44 particles with the Gaussian core exp(−4r²) in a periodic 2D cell

44 identical classical particles lie in a periodic cell of area 44, which is a √3 : 2 rectangle. They and their images interact by v(r) = exp(−4r²). Enclose e₀, the least value of the energy per particle e.

Bounds, including those on the frustration, are rounded outwards (lower ones down, upper ones up). Gaps come from the printed bounds.

The edges are 6.173, 7.128, and the wave exp(2πik·x) with indices (n₁ n₂) has k² = q/152.42, where q = 4n₁² + 3n₂². Take Ewald's split v = s + w with s = v and w = 0, as this Gaussian is narrow, and let a hat denote the Fourier transform. Then e = b + ½ Σ s(r) + ½ Σ m ŵ(k). The first sum is over a particle's partners and images, averaged over particles, and the second over k ≠ 0, with m = |Σ exp(2πik·x)|²/1936. The constant is b = [ŵ(0) − w(0)]/2 = 0. Both sums are nonnegative, so e₀ ≥ 0.

A Bravais lattice fits if its reciprocal basis has integer indices with determinant ±44. The best found are:
basis | q | first three r (partners) | ½ Σ s | e, at most
(6 2) (4 −6) | 156, 172 | 1.012 (2), 1.062 (2), 1.168 (2) | 0.03190 | 0.03190
(5 −4) (6 4) | 148, 192 | 0.985 (2), 1.122 (2), 1.134 (2) | 0.032893 | 0.03290
(6 −1) (2 7) | 147, 163 | 0.982 (2), 1.034 (2), 1.296 (2) | 0.036271 | 0.03628
(1 7) (6 −2) | 151, 156 | 0.995 (2), 1.012 (2), 1.333 (2) | 0.036624 | 0.03663
None of 304 numerical descents beats the first.

Following Delsarte and Yudin, move a function g(x) = Σ g_k cos(2πk·x)/44 from the first sum to the second. Both stay nonnegative if g lies below s summed over images and g_k ≥ −ŵ(k), and the bound rises by [g₀ − g(0)]/2. Linear programs find g, and Taylor bounds on boxes prove the inequality. Gaps are relative to the 0.0319 between b and the upper bound. The relaxed (dual) optimum can give an unused wave an impossible m ≤ −0.002, and the first with k² < 5.5 is named.
q up to | waves | lower bound | gap | violated | seconds
48 | 46 | 0.0046 | 86% | m(1 4) = −0.46 | 0.2
100 | 88 | 0.02275 | 29% | m(5 1) = −0.30 | 0.4
163 | 150 | 0.02901 | 9.1% | m(4 7) = −0.018 | 0.7
336 | 310 | 0.02959 | 7.2% | m(5 9) = −0.19 | 0.8
511 | 472 | 0.02999 | 6.0% | m(9 8) = −0.0087 | 2.1
768 | 694 | 0.03001 | 5.9% | m(5 15) = −0.065 | 2.6
So 0.03001 ≤ e₀ ≤ 0.03190.

Some waves of the best certificate, with m averaged over those related by symmetry (uncertified; 0 means zero within the solvers' tolerance):
indices | number | q | k | g_k | m, relaxed | m, trial
(0 1) | 2 | 3 | 0.140 | 0.252 | 0 | 0
(1 0) | 2 | 4 | 0.162 | 0.246 | 0 | 0
(1 1) | 4 | 7 | 0.214 | 0.230 | 0 | 0
(4 5) | 4 | 139 | 0.955 | 0.0014 | 0 | 0
(3 6) | 4 | 144 | 0.972 | 0.00072 | 0 | 0
(6 0) | 2 | 144 | 0.972 | 7.9×10⁻⁷ | 0 | 0
(0 7) | 2 | 147 | 0.982 | 0.00024 | 0 | 0
(6 1) | 4 | 147 | 0.982 | 1.3×10⁻⁵ | 0 | 0
(5 4) | 4 | 148 | 0.985 | 0.00062 | 0 | 0
(1 7) | 4 | 151 | 0.995 | 0 | 0.026 | 0
(6 2) | 4 | 156 | 1.012 | 0 | 0.057 | 0.50
(2 7) | 4 | 163 | 1.034 | 0 | 0.15 | 0
(6 3) | 4 | 171 | 1.059 | 0 | 0.32 | 0
(4 6) | 4 | 172 | 1.062 | 0 | 0.18 | 0.50
(5 5) | 4 | 175 | 1.072 | 0 | 0.28 | 0
(3 7) | 4 | 183 | 1.096 | 0 | 0.11 | 0
(0 8) | 2 | 192 | 1.122 | 0 | 0.16 | 0
(6 4) | 4 | 192 | 1.122 | 4.3×10⁻⁵ | 0 | 0
(1 8) | 4 | 196 | 1.134 | 0 | 0.15 | 0
(7 0) | 2 | 196 | 1.134 | 0 | 0.14 | 0
(2 8) | 4 | 208 | 1.168 | 0.00050 | 0 | 0.50
Over all waves, and from unrounded values, the trial's ½ Σ (ŵ + g_k) m is 31% of the gap, with 27% from (2 8), and its pairs' s − g is the rest.

The infinite triangular crystal has e = 0.029597. This cell provably frustrates it, by between 0.00041 and 0.0024 per particle.